Charge transfer with six strictly correlated electrons on 7 sites of a square lattice

A finite lattice model has six electrons, at most two per site. The sites are A (3,0), B (0,1), C (1,1), D (2,1), E (3,1), F (2,2), G (3,2):

        A
  B C D E
      F G

The screened pair energy 200 exp(−r/5)/r is rounded to w = 164, 107, 67, 57, 37, 34 at squared distances r² = 1, 2, 4, 5, 9, 10. A pair on one site has w = 250. For 0 ≤ x ≤ 1 the mean occupations are ρ = A x, B 0.6, C 1.1, D 1.5, E 0.4, F 2 − x, G 0.4. A plan is a mixture of configurations (lists of occupied sites) with these means, and V(x) is the least mean repulsion of any plan.

The pair energies are
    A   B   C   D   E   F   G
A 250  34  57 107 164  57  67
B     250 164  67  37  57  34
C         250 164  67 107  57
D             250 164 164 107
E                 250 107 164
F                     250 164
G                         250

Lower bounds. For a potential u on the sites, let c be the least of repulsion minus summed u over the 357 configurations. Averaging over a plan gives V(x) ≥ c + Σ u_i ρ_i(x), a line of slope u_A − u_F. Each u below is optimal at the stated x, and a configuration that attains c is in brackets.
1. At x = 0, u = (0, 31, 344, 504, 177, 487, 214) has c = 1766 − 2013 = −247 (ABDDFF) and Σuρ = 2283.4 − 487x, so V ≥ 2036.4 − 487x.
2. At x = 1, u = (49, 0, 286, 439, 226, 304, 109) has c = 1730 − 1517 = 213 (ABCDDF) and Σuρ = 1715.1 − 255x, so V ≥ 1928.1 − 255x.
3. Lines 1 and 2 cross at x ≈ 0.47, where u = (6, 0, 313, 473, 183, 349, 113) has c = 1730 − 1614 = 116 (ABCDDF) and Σuρ = 1870.2 − 343x, so V ≥ 1986.2 − 343x.
4. Lines 1 and 3 cross at x ≈ 0.35, where u = (6, 0, 313, 473, 183, 423, 187) has c = 1766 − 1798 = −32 (ABDDFF) and Σuρ = 2047.8 − 417x, so V ≥ 2015.8 − 417x.
5. Lines 2 and 3 cross at x ≈ 0.66, where u = (42, 0, 290, 447, 219, 323, 113) has c = 1730 − 1549 = 181 (ABCDDF) and Σuρ = 1768.3 − 281x, so V ≥ 1949.3 − 281x.
6. Lines 1 and 4 cross at x ≈ 0.29, where u = (0, 27, 340, 500, 177, 483, 214) has c = 1766 − 1993 = −227 (ABDDFF) and Σuρ = 2262.6 − 483x, so V ≥ 2035.6 − 483x.
7. Lines 3 and 5 cross at x ≈ 0.60, where u = (6, 0, 313, 470, 183, 346, 113) has c = 1730 − 1605 = 125 (ABCDDF) and Σuρ = 1859.7 − 340x, so V ≥ 1984.7 − 340x.
8. Lines 2 and 5 cross at x ≈ 0.82, where u = (53, 0, 290, 447, 230, 312, 113) has c = 1730 − 1549 = 181 (ABCDDF) and Σuρ = 1750.7 − 259x, so V ≥ 1931.7 − 259x.

Upper bounds. At both ends, and wherever the highest line changes, a plan attains it:
x = 0: 0.3 BDDFFG + 0.3 CCDEFF + 0.2 BCDDFF + 0.1 BCDEFF + 0.1 CCDFFG costs 0.3·1980 + 0.3·2096 + 0.2·2110 + 0.1·1783 + 0.1·2133 = 2036.4.
Lines 1 and 6, x = 0.8/4 = 0.2: 0.3 CCDEFF + 0.2 ABDDFF + 0.2 BCDDFG + 0.1 BCDEFF + 0.1 BDDFFG + 0.1 CCDFFG costs 0.3·2096 + 0.2·1766 + 0.2·1837 + 0.1·1783 + 0.1·1980 + 0.1·2133 = 1939.
Lines 6 and 4, x = 19.8/66 = 0.3: 0.3 BCDDFG + 0.3 CCDEFF + 0.2 ABDDFF + 0.1 ACDFFG + 0.1 BCDEFF costs 0.3·1837 + 0.3·2096 + 0.2·1766 + 0.1·1793 + 0.1·1783 = 1890.7.
Lines 4 and 3, x = 29.6/74 = 0.4: 0.3 BCDEFF + 0.2 ACDDFG + 0.2 BCDDFG + 0.1 ABDDFF + 0.1 ACCDFF + 0.1 CCDEFF costs 0.3·1783 + 0.2·1843 + 0.2·1837 + 0.1·1766 + 0.1·1919 + 0.1·2096 = 1849.
Lines 3 and 7, x = 1.5/3 = 0.5: 0.4 BCDEFF + 0.3 ACDDFG + 0.1 ABCDDF + 0.1 ACCDFF + 0.1 BCDDFG costs 0.4·1783 + 0.3·1843 + 0.1·1730 + 0.1·1919 + 0.1·1837 = 1814.7.
Lines 7 and 5, x = 35.4/59 = 0.6: 0.4 BCDEFF + 0.3 ACDDFG + 0.2 ABCDDF + 0.1 ACCDFG costs 0.4·1783 + 0.3·1843 + 0.2·1730 + 0.1·1686 = 1780.7.
Lines 5 and 8, x = 17.6/22 = 0.8: 0.2 ABCDDF + 0.2 ABDDFG + 0.2 ACCEFF + 0.2 BCDDEF + 0.1 ACCDFG + 0.1 ACDDFG costs 0.2·1730 + 0.2·1553 + 0.2·1668 + 0.2·1907 + 0.1·1686 + 0.1·1843 = 1724.5.
Lines 8 and 2, x = 3.6/4 = 0.9: 0.3 ABDDFG + 0.2 ABCDDF + 0.2 ACCDEF + 0.1 ACCDFG + 0.1 ACCEFF + 0.1 BCDDEF costs 0.3·1553 + 0.2·1730 + 0.2·1803 + 0.1·1686 + 0.1·1668 + 0.1·1907 = 1698.6.
x = 1: 0.3 ABDDFG + 0.3 ACCDEF + 0.2 ABCDDF + 0.1 ABCDEF + 0.1 ACCDFG costs 0.3·1553 + 0.3·1803 + 0.2·1730 + 0.1·1517 + 0.1·1686 = 1673.1.
Mixing neighbouring plans attains it in between, so V is exact throughout. Its greatest sag below its end-to-end chord is 42.08, and relative to that the largest gap was 40% with 2 lines, 9.6% with 3 or 4, 0.90% with 5 and 0.80% with 6 or 7.

At a kink two potentials are optimal, so their difference stops a combination of counts n from fluctuating:
x | slope | in every optimal plan
0.2 | −487 → −483 | n(AEG) = 1
0.3 | −483 → −417 | n(AE) − n(F) = −1
0.4 | −417 → −343 | n(FG) = 2
0.5 | −343 → −340 | n(DF) = 3
0.6 | −340 → −281 | 59n(AE) + 23n(BG) = 82
0.8 | −281 → −259 | n(AE) − n(F) = 0
0.9 | −259 → −255 | n(B) − n(DF) = −2
For any bias b between −417 and −343, V(x) − bx is least at x = 0.4.